Temple's inequality by Wick ordering in two dimensions

(a) A particle in two dimensions has H = −∇² + V with V = x⁴/5 + y⁴ − 2xy² + 4x² (ħ²/2m = 1). E₀ is its lowest energy. Enclose E₀ from the mean and variance of H in a Gaussian.
(b) As in (a), with V = x⁴/5 + y⁴ − 2xy² + 4x² + y².
(c) As in (a), with V = x⁴/5 + y⁴ − 2xy² + 4x² + 4y².

Bounds are rounded outwards (lower ones down, upper ones up), and energy variances are rounded up. Gaps and percentages come from the rounded numbers as printed.

(a) The ground state is unchanged by every reversal of coordinates that keeps V; let E₁ be the next such level. With V₀ = 25x²/9 + y²,
  V − V₀ = (1/5)(x² − 5y²/4 + 5/9)² + (11/16)(y² − 8x/11 − 8/9)² + (1/2)(xy − y)² + (7/11)(x − 44/63)² − 173/189
V₀'s first such excited state is the one that grows as x times its Gaussian, at 5/3 + 1 + 10/3 = 6, so E₁ ≥ 6 − 173/189 > 5 = ρ. If E₁ ≥ ρ, then (H − E₀)(H − ρ) ≥ 0, so a state of mean energy η < ρ and variance σ² gives Temple's bounds η − σ²/(ρ − η) ≤ E₀ ≤ η.

If a Gaussian φ² gives x the variance α, the Wick powers :x²: = x² − α, :x³: = x³ − 3αx and :x⁴: = x⁴ − 6αx² + 3α² are orthogonal, with ⟨(:xⁿ:)²⟩ = n!αⁿ. Mixed powers are their products. In them, the constant term of Hφ/φ is η and the rest gives σ².

Take φ = e^(−x² − y²), with variances (1/4, 1/4). Then
  Hφ/φ = x⁴/5 + y⁴ − 2xy² − 4y² + 4
    = (1/5):x⁴: + :y⁴: − 2:xy²: + (3/10):x²: − (5/2):y²: − (1/2):x: + 129/40
  σ² = (1/5)²(3/32) + (3/32) + 2²(1/32) + (3/10)²(1/8) + (5/2)²(1/8) + (1/2)²(1/4) ≤ 1.08
with 72% of that from :y²:. So η = 129/40 and E₀ ≥ 129/40 − 1.08/(5 − 129/40) = 7431/2840 > 2.616.

Take φ = e^(−x² − 3y²/4), with variances (1/4, 1/3). Then
  Hφ/φ = x⁴/5 + y⁴ − 2xy² − 9y²/4 + 7/2
    = (1/5):x⁴: + :y⁴: − 2:xy²: + (3/10):x²: − (1/4):y²: − (2/3):x: + 749/240
  σ² = (1/5)²(3/32) + (8/27) + 2²(1/18) + (3/10)²(1/8) + (1/4)²(2/9) + (2/3)²(1/4) ≤ 0.659
with 45% of that from :y⁴:. So η = 749/240 and E₀ ≥ 749/240 − 0.659/(5 − 749/240) > 2.770.

So 2.770 ≤ E₀ ≤ 3.121, a gap of 12% of the zero-point energy. Numerically (uncertified) E₀ ≈ 3.0421. On the same scale the lower bounds 2.616 and 2.770 miss it by 14% and 8.9%, and the upper bounds 3.225 and 3.121 by 6.0% and 2.6%.

(b) With V₀ = 49x²/16 + y²,
  V − V₀ = (1/5)(x² − 5/32)² + (y² − x)² − 5/1024
V₀'s first such excited state is the one that grows as x times its Gaussian, at 7/4 + 1 + 7/2 = 25/4, so E₁ ≥ 25/4 − 5/1024 > 31/5 = ρ.

Take φ = e^(−x² − y²), with variances (1/4, 1/4). Then
  Hφ/φ = x⁴/5 + y⁴ − 2xy² − 3y² + 4
    = (1/5):x⁴: + :y⁴: − 2:xy²: + (3/10):x²: − (3/2):y²: − (1/2):x: + 139/40
  σ² = (1/5)²(3/32) + (3/32) + 2²(1/32) + (3/10)²(1/8) + (3/2)²(1/8) + (1/2)²(1/4) ≤ 0.578
with 49% of that from :y²:. So η = 139/40 and E₀ ≥ 139/40 − 0.578/(31/5 − 139/40) = 71131/21800 > 3.262.

So 3.262 ≤ E₀ ≤ 3.475, a gap of 6.3% of the zero-point energy. Numerically (uncertified) E₀ ≈ 3.3908. On the same scale the lower bound misses it by 3.8%, and the upper by 2.5%.

(c) With V₀ = 4x² + 9y²/4,
  V − V₀ = (1/5)(x² − 5y²/4)² + (11/16)(y² − 2/11)² + (1/2)(xy − 2y)² − 1/44
V₀'s first such excited state is the one that grows as x times its Gaussian, at 2 + 3/2 + 4 = 15/2, so E₁ ≥ 15/2 − 1/44 > 37/5 = ρ.

Take φ = e^(−x² − y²), with variances (1/4, 1/4). Then
  Hφ/φ = x⁴/5 + y⁴ − 2xy² + 4
    = (1/5):x⁴: + :y⁴: − 2:xy²: + (3/10):x²: + (3/2):y²: − (1/2):x: + 169/40
  σ² = (1/5)²(3/32) + (3/32) + 2²(1/32) + (3/10)²(1/8) + (3/2)²(1/8) + (1/2)²(1/4) ≤ 0.578
with 49% of that from :y²:. So η = 169/40 and E₀ ≥ 169/40 − 0.578/(37/5 − 169/40) > 4.042.

Take φ = e^(−x² − 6y²/5), with variances (1/4, 5/24). Then
  Hφ/φ = x⁴/5 + y⁴ − 2xy² − 44y²/25 + 22/5
    = (1/5):x⁴: + :y⁴: − 2:xy²: + (3/10):x²: − (51/100):y²: − (5/12):x: + 4033/960
  σ² = (1/5)²(3/32) + (625/13824) + 2²(25/1152) + (3/10)²(1/8) + (51/100)²(25/288) + (5/12)²(1/4) ≤ 0.213
with 41% of that from :xy²:. So η = 4033/960 and E₀ ≥ 4033/960 − 0.213/(37/5 − 4033/960) > 4.134.

So 4.134 ≤ E₀ ≤ 4.202, a gap of 1.6% of the zero-point energy. Numerically (uncertified) E₀ ≈ 4.1771. On the same scale the lower bounds 4.042 and 4.134 miss it by 3.2% and 1.0%, and the upper bounds 4.225 and 4.202 by 1.1% and 0.60%.